A spin-1 Coulomb problem with Rashba coupling

In effective atomic units, H = ½p² + (S_xp_y − S_yp_x) − 1/r, with spin-1 matrices S. Enclose E, the lowest level with J_z = L_z + S_z = 0 and even parity in z, in the 3D continuum.

Bounds are rounded outwards (lower ones down, upper ones up). Gaps and percentages come from the printed numbers.

Without the attraction, H₀ has the lowest band ½p² − √(p_y² + p_x²). Its minimum is at |p| = 1, where the energy is E₀ = −1²/2 = −0.5.

Absorbing the coupling into a matrix gauge field costs at most (1 + 1)/2, so the diamagnetic inequality gives E ≥ −0.5 − 1 = −1.5. Giving 0.245p² to the attraction puts its lowest level in this sector, n = 1, at −0.5/0.49. Then the band of H₀ − 0.245p² starts at −1²/1.02 = −50/51. Together, E ≥ −2.0009. From above, the trial function e^(−λr) with nℓ, m, spin = 1s, 0, 0 has ⟨H⟩ = 0.5λ² − λ, and λ = 1 gives E ≤ −0.5.

To prove E ≥ ε, show that H − ε has no negative eigenvalue. For a share t of the kinetic energy, write H − ε = [t(p² + λ²)/2 − 1/r] + W. The bracket is diagonal in the Sturmians, which are Coulomb functions with the common exponent λ and ⟨1/r⟩ = 1. Its entries are tλn − 1, with n = radial nodes + ℓ + 1, so only the first few are negative. If W ≥ 0, then W ≥ WP(PWP)⁻¹PW for any projector P (Aronszajn), and with P on a few Sturmians that leaves a finite matrix. For one function φ, with w = ⟨s, Wφ⟩ on each Sturmian s, the determinant changes sign, so that one negative eigenvalue is lifted, if ⟨φ, Wφ⟩ + Σw²/(tλn − 1) < 0. Sturmians left out of a table have w = 0.

Take t = 0.39, λ = 1.8 and ε = −1.49. Then the band of H₀ − 0.195p² starts at −1²/1.22 = −50/61. That is at least ε + tλ²/2 = −0.8582, so W ≥ 0. For the single Sturmian φ with nℓ, m, spin = 1s, 0, 0,
  Wφ = [1.098/r − 0.13 + (S_xp_y − S_yp_x)]φ.
The table has each operator's element between s and φ at λ = 1. By scaling, w is their sum with the weights −0.13/1.8 ≈ −0.072222 and 1, plus 1.098 for s = φ.
s (nℓ, m, spin) | overlap | S_xp_y − S_yp_x | w | tλn − 1 | w²/(tλn − 1)
1s, 0, 0 | 1 | 0 | 1.026 | −0.298 | −3.532
2s, 0, 0 | −√2/2 | 0 | 0.05107 | 0.404 | 0.0065
2p, 1, −1 | 0 | −√2/2 | −0.7071 | 0.404 | 1.238
2p, −1, +1 | 0 | −√2/2 | −0.7071 | 0.404 | 1.238
The last column and ⟨φ, Wφ⟩ = 1.026 add up to −0.024 < 0. That lifts the bracket's only negative entry, so E ≥ −1.49.

A mixture φ = Σ c·s does better, at t = 0.4, λ = 1.5 and ε = −1.302. Then the band of H₀ − 0.2p² starts at −1²/1.2 = −5/6. That covers ε + tλ²/2 = −0.852. With ⟨X⟩ for ⟨s, Xφ⟩ at λ = 1.5,
  w = ⟨s, Wφ⟩ = 0.9·n·c + 0.177⟨1⟩ + ⟨S_xp_y − S_yp_x⟩.
s (nℓ, m, spin) | c | ⟨1⟩ | ⟨S_xp_y − S_yp_x⟩ | w | tλn − 1 | w²/(tλn − 1)
1s, 0, 0 | 20 | 12.86 | −8.485 | 11.79 | −0.4 | −347.5
2s, 0, 0 | 1 | −8.095 | 0 | 0.3672 | 0.2 | 0.67
2p, 1, −1 | 6 | 8.0000 | −14.142 | −1.926 | 0.2 | 18.55
2p, −1, +1 | 6 | 8.0000 | −14.142 | −1.926 | 0.2 | 18.55
3s, 0, 0 | 0 | −0.8165 | 4.899 | 4.754 | 0.8 | 28.25
3p, 1, −1 | 0 | −4.000 | −1.000 | −1.708 | 0.8 | 3.647
3p, −1, +1 | 0 | −4.000 | −1.000 | −1.708 | 0.8 | 3.647
3d, 0, 0 | 0 | 0 | −6.928 | −6.928 | 0.8 | 60.00
Here Σ cw = 213.1 and the last column sums to −214.2. Their total is negative, so E ≥ −1.302.

Now P takes all Sturmians with n ≤ N. The upper bound is Rayleigh–Ritz's in the same shells, with its own λ, and both are checked in interval arithmetic.
N | functions | λ | t | lower | upper | gap/binding | seconds, given λ
1 | 1 | 1.7 | 0.42 | −1.47 | −0.50 | 1.3 | 0.008
2 | 4 | 1.6 | 0.38 | −1.293 | −1.125 | 0.23 | 0.008
3 | 8 | 1.6 | 0.357 | −1.238 | −1.198 | 0.055 | 0.01
5 | 21 | 1.6 | 0.35 | −1.22373 | −1.22241 | 0.0018 | 0.009
7 | 40 | 1.6 | 0.35 | −1.223281 | −1.223244 | 5.1e-5 | 0.01
10 | 80 | 1.6 | 0.35 | −1.22326895 | −1.22326880 | 2.1e-7 | 0.01
The binding energy obeys 0.72326880 ≤ E₀ − E ≤ 0.72326895, and relative gaps use its lower end. The earlier lower bounds fall short of the best upper one by 38% (diamagnetic inequality), 108% (shared kinetic energy), 37% (one-function projection) and 11% (mixture).

Perturbation theory from −1/2 adds −1 (ℓ = 1) at second order. Its total, −1.500, is below the best lower bound by 38% of the binding energy.

Keeping only the lowest angular momenta, at N = 7 and the same λ, with t searched afresh:
max ℓ | its weight in ψ at N = 10 (uncertified) | lower | upper
0 | 0.5802 | −1.46 | −0.49
1 | 0.3618 | −1.280 | −1.155
2 | 0.0457 | −1.234 | −1.208
3 | 0.0106 | −1.2251 | −1.2210
4 | 0.0015 | −1.22355 | −1.22283

The best Ritz function's moments (uncertified), with the first trial's in brackets, are ⟨1/r⟩ ≈ 1.19 (1.00), ⟨r⟩ ≈ 1.22 (1.50) and ⟨S_xp_y − S_yp_x⟩ ≈ −1.25 (0).

Other levels, bounded the same way:
sector | level | lower | upper | level − E ≥ | ≤
J_z = 1, even in z | 1 | −1.07323 | −1.07322 | 0.15003 | 0.15005
J_z = 2, even in z | 1 | −0.79860 | −0.79859 | 0.42466 | 0.42468
J_z = 0, odd in z | 1 | −0.69460 | −0.69458 | 0.52866 | 0.52869

The sector's lowest level of H + g(S_xp_y − S_yp_x) is concave in g, and its slope is the mean ⟨S_xp_y − S_yp_x⟩. So the chords between lower bounds at ±g and E ≤ −1.22326880 enclose that mean.
g | lower at g | lower at −g | mean ≥ | ≤
0.3 | −1.64096465 | −0.88871714 | −1.40 | −1.11
0.03 | −1.26132440 | −1.18604181 | −1.269 | −1.240
0.003 | −1.22703724 | −1.21950893 | −1.2562 | −1.2532